# A lower bound for every wave function made of electron pairs in fixed orbitals: two S–H σ bonds of the sulfonium ion

The sulfonium ion (H₃S⁺, SMILES [SH3+]). Bond lengths in Å: S–H2, S–H3 1.36. We keep 4 electrons in 4 localized RHF/cc-pVDZ orbitals, and freeze the other 14. Filled in the mean field: 1 = σ(S–H2), 2 = σ(S–H3). Empty: 3 = σ*(S–H2), 4 = σ*(S–H3). Only h_pp and the Coulomb and exchange integrals are kept, as no others matter below.

H = Σ h_pq E_pq + ½ Σ (pq|rs) (E_pq E_rs − δ_qr E_ps), where E_pq = a†_p↑ a_q↑ + a†_p↓ a_q↓. It is defined by these rounded integrals, in units of 5 millihartree, with h_pq = h_qp and (pq|rs) = (qp|rs) = (rs|pq). Any others are zero.
h11 = −477, h22 = −477, h33 = −320, h44 = −320
(11|11) = 128, (11|22) = 75, (11|33) = 109, (11|44) = 70, (22|22) = 128, (22|33) = 70, (22|44) = 109, (33|33) = 107, (33|44) = 66, (44|44) = 107
(12|12) = 3, (13|13) = 26, (14|14) = 3, (23|23) = 3, (24|24) = 26, (34|34) = 2

Proved bounds are rounded outwards, the gaps between them come from the printed numbers, and a number after “at most” is rounded up. Means, estimates and other approximate numbers below are rounded one at a time, so a list of them can miss its exact total in the last digit, and one that shows as zero may just be small.

Let E be the lowest energy of 4 electrons among states in which each of these orbitals is either empty or doubly occupied (seniority zero). They include perfect pairing, the antisymmetrized geminal power and pair coupled cluster in these orbitals, so a lower bound on E limits the expectation value of H in any of those wave functions.

## Pairs as hard-core bosons

Let b_p = a_p↓ a_p↑ and N_p = b_p†b_p, which is 0 or 1. The b of different orbitals commute, and b_p b_p† = 1 − N_p. On these states
H = Σ_p (2 h_pp + (pp|pp)) N_p + Σ_{p<q} (4 (pp|qq) − 2 K_pq) N_p N_q + Σ_{p<q} K_pq (b_p†b_q + b_q†b_p),
with K_pq = (pq|pq). Count departures from the mean-field state Φ by x_i = 1 − N_i for its filled orbitals and x_a = N_a for its empty ones. Then the first two sums are
D = −1358 + 532 x1 + 532 x2 + 125 x3 + 125 x4 + 294 x1x2 − 384 x1x3 − 274 x1x4 − 274 x2x3 − 384 x2x4 + 260 x3x4

## A trial state

Moving a pair from i to a raises D by some Δ. If that were the only excitation, it would have the amplitude −t, with t = K/(Δ/2 + √(Δ²/4 + K²)), and would lower the energy by K t. These are the main ones.

| i → a | K | Δ | t | K t |
| --- | --- | --- | --- | --- |
| 1 → 3 | 26 | 273 | 0.0944 | 2.45 |
| 1 → 4 | 3 | 383 | 0.008 | 0.02 |
| 2 → 3 | 3 | 383 | 0.008 | 0.02 |
| 2 → 4 | 26 | 273 | 0.0944 | 2.45 |

Tuning the amplitudes numerically for the lowest energy gives
ψ = exp(−0.09 b3†b1 − 0.01 b4†b1 − 0.01 b3†b2 − 0.09 b4†b2) Φ.
Summing exactly over its 6 configurations gives ⟨x⟩ ≈ (0.008, 0.008, 0.008, 0.008). D has the mean −1353.537 and the hops −9.385, both rounded up, so E ≤ −1362.92.

## A nearly linear bound on D

The squares will need a positive multiple of each x, so first get rid of most of D's products. They are large, but they are nearly those of the square of the total charge. With y_i = −x_i and y_a = x_a, the sum Σ y is zero, so we may subtract (Σ λ_p y_p)(Σ y). That takes λ_p + λ_q from the coefficient of each y_p y_q, and λ_p from that of x_p, as x² = x. If every y_p y_q had the same coefficient, taking each λ to be half of it would remove them all. In general we tune the λ numerically for the best final bound, together with the bounds on the products that remain. That tuning allows the square of any combination of the b, or of the b†, and not only the simpler squares in the next section. Tuning the λ, with general squares and nothing rounded, reaches a lower bound of about −1362.96 (computed, not proved). With
λ = (147, 147, 130, 130),
D = −1358 + 385 x1 + 385 x2 − 5 x3 − 5 x4 − 107 x1x3 + 3 x1x4 + 3 x2x3 − 107 x2x4
Keep each positive product k_ia x_i x_a whose filled and empty orbitals are joined by a hop, and drop the other positive products. Bound each negative one by its own x, using x_p (1 − x_q) ≥ 0:
−107 x1x3 ≥ −53 x1 − 54 x3, −107 x2x4 ≥ −53 x2 − 54 x4
That leaves
D ≥ −1358 + 332 x1 + 332 x2 − 59 x3 − 59 x4 + 3 x1x4 + 3 x2x3

## Squares that vanish to first order

To first order in its amplitudes, a state like ψ is annihilated by B_i = b_i† + Σ_a t_ia b_a† and by B_a = b_a + Σ_i t_ia b_i. Subtract Σ z_p B_p†B_p from H. Subtract the square of b_i†b_a + t_ia too, with the weight k_ia, which uses up a kept product and costs k_ia t_ia². That removes the hop between i and a exactly if t_ia = K_ia/(z_i + z_a + k_ia). The squares of the B also contain z_p x_p + r_p (1 − x_p), where r_p = Σ_q z_q t_pq², which we round up, and the r are what lowers the bound. A hop c between two filled or two empty orbitals becomes a square when |c| (x_p + x_q) is added, so that is taken from the x too. The z should be as large as all this allows. Subtracting μ Σ y trades the filled orbitals' coefficients against the empty ones'. The numerically tuned value μ = −195 leaves room for
z = (135.5, 135.5, 135.5, 135.5)
B1 = b1† + (26/271) b3† + (3/274) b4†
B2 = b2† + (3/274) b3† + (26/271) b4†
B3 = b3 + (26/271) b1 + (3/274) b2
B4 = b4 + (3/274) b1 + (26/271) b2

The squares' cross terms also change the hops between two filled or two empty orbitals, to c = K_pq − Σ_s z_s t_ps t_qs. The table below adds up their unrounded sizes for each orbital, and rounds up. The c are about
2.72 for 1–2, 1.72 for 3–4

| orbital | coefficient of x, with μ | z | r | sizes of its leftover hops | what is left |
| --- | --- | --- | --- | --- | --- |
| 1 | 137 | 135.5 | 1.264 | 2.72 | 0.044 |
| 2 | 137 | 135.5 | 1.264 | 2.72 | 0.044 |
| 3 | 136 | 135.5 | 1.264 | 1.72 | 0.044 |
| 4 | 136 | 135.5 | 1.264 | 1.72 | 0.044 |

No leftover is negative. The terms k t² add up to at most 0.001. Hence E ≥ −1358 − 1.264 − 1.264 − 1.264 − 1.264 − 0.001 = −1363.057.

The lower bound is at most 0.14 below the upper bound. Evaluating each nonnegative part in ψ shows where that slack lies.

| part | slack |
| --- | --- |
| the squares for the filled orbitals | 0.01 |
| the squares for the empty orbitals | 0.01 |
| the squares for the leftover hops | 0.09 |
| the squares of the b_i†b_a + t | 0.00 |
| the products that were dropped or bounded | 0.02 |
| the leftover terms in x, and rounding | 0.00 |
| rounding of the total and of the rows above | 0.01 |

## Putting the other hops to work

A hop K between two filled or two empty orbitals was paid for by the plain square of b_p + b_q or its adjoint, which doesn't vanish on ψ. Use the square of B_p + B_q instead. It pays for part of the main hops as well, and should win back up to about K Σ_s (t_ps + t_qs)².

| hop | K | estimated gain |
| --- | --- | --- |
| 1–2 | 3 | 0.07 |
| 3–4 | 2 | 0.05 |

Do this for 1–2 and 3–4. So subtract Σ Z_pq B_p†B_q, where the matrix Z has z on its diagonal and these K off it, and is positive definite. The amplitudes must now solve Σ_j Z_ij t_ja + Σ_b t_ib Z_ba + k_ia t_ia = K_ia, and r_p = Σ t_pq Z_qs t_sp. With μ = −195, take
z = (137.9, 137.9, 136.9, 136.9)
B1 = b1† + 0.0944 b3† + 0.0091 b4†
B2 = b2† + 0.0091 b3† + 0.0944 b4†
B3 = b3 + 0.0944 b1 + 0.0091 b2
B4 = b4 + 0.0091 b1 + 0.0944 b2

The squares' cross terms also change the hops between two filled or two empty orbitals, to c = K_pq − Z_pq − Σ t_ps Z_su t_uq. The table below adds up their unrounded sizes for each orbital, and rounds up. The c are about
−0.25 for 1–2, −0.26 for 3–4

| orbital | coefficient of x, with μ | z | r | sizes of its leftover hops | what is left |
| --- | --- | --- | --- | --- | --- |
| 1 | 137 | 137.9 | 1.235 | 0.26 | 0.075 |
| 2 | 137 | 137.9 | 1.235 | 0.26 | 0.075 |
| 3 | 136 | 136.9 | 1.246 | 0.27 | 0.076 |
| 4 | 136 | 136.9 | 1.246 | 0.27 | 0.076 |

No leftover is negative. Rounding the amplitudes leaves hops between filled and empty orbitals whose sizes add up to at most 0.027. The terms k t² add up to at most 0.001. Hence E ≥ −1358 − 1.235 − 1.235 − 1.246 − 1.246 − 0.027 − 0.001 = −1362.99.

The lower bound is at most 0.07 below the upper bound. Evaluating each nonnegative part in ψ shows where that slack lies.

| part | slack |
| --- | --- |
| the squares for the filled orbitals | 0.01 |
| the squares for the empty orbitals | 0.01 |
| the squares for the leftover hops | 0.01 |
| the squares of the b_i†b_a + t | 0.00 |
| the products that were dropped or bounded | 0.02 |
| the leftover terms in x, and rounding | 0.03 |
| rounding of the total and of the rows above | −0.01 |

## Testing a natural-orbital functional

Piris's functional PNOF7 prescribes the means of x_p x_q and b_p†b_q directly, without a wave function. Pair the orbitals as 1–3 and 2–4, and let φ_p = √(⟨x_p⟩(1 − ⟨x_p⟩)). The two orbitals of a pair are excited together, with ⟨b_i†b_a⟩ = −φ_i. Orbitals of different pairs are excited independently, and yet have ⟨b_p†b_q⟩ = −φ_p φ_q. With ⟨x⟩ = 0.01 and 0.01 for the pairs, which is near its minimum, and 0 for any other orbital, its energy is about −1363.11. That is below the bound, so no paired state has these means, and some part of the proof must be negative for them.

| part | value for PNOF7 |
| --- | --- |
| the squares for the filled orbitals | −0.09 |
| the squares for the empty orbitals | −0.07 |
| the squares for the leftover hops | 0.02 |
| the squares of the b_i†b_a + t | 0.00 |
| the products that were dropped or bounded | 0.00 |
| the leftover terms in x, and rounding | 0.03 |
| rounding of the total and of the rows above | −0.01 |

## Result

So −1362.99 ≤ E ≤ −1362.92 is proved for this Hamiltonian. The window is 0.07 wide (about 0.35 millihartree), against the 4.92 by which the upper bound lies below the mean-field determinant. Diagonalizing in floating point gives E ≈ −1362.94, which isn't part of the proof.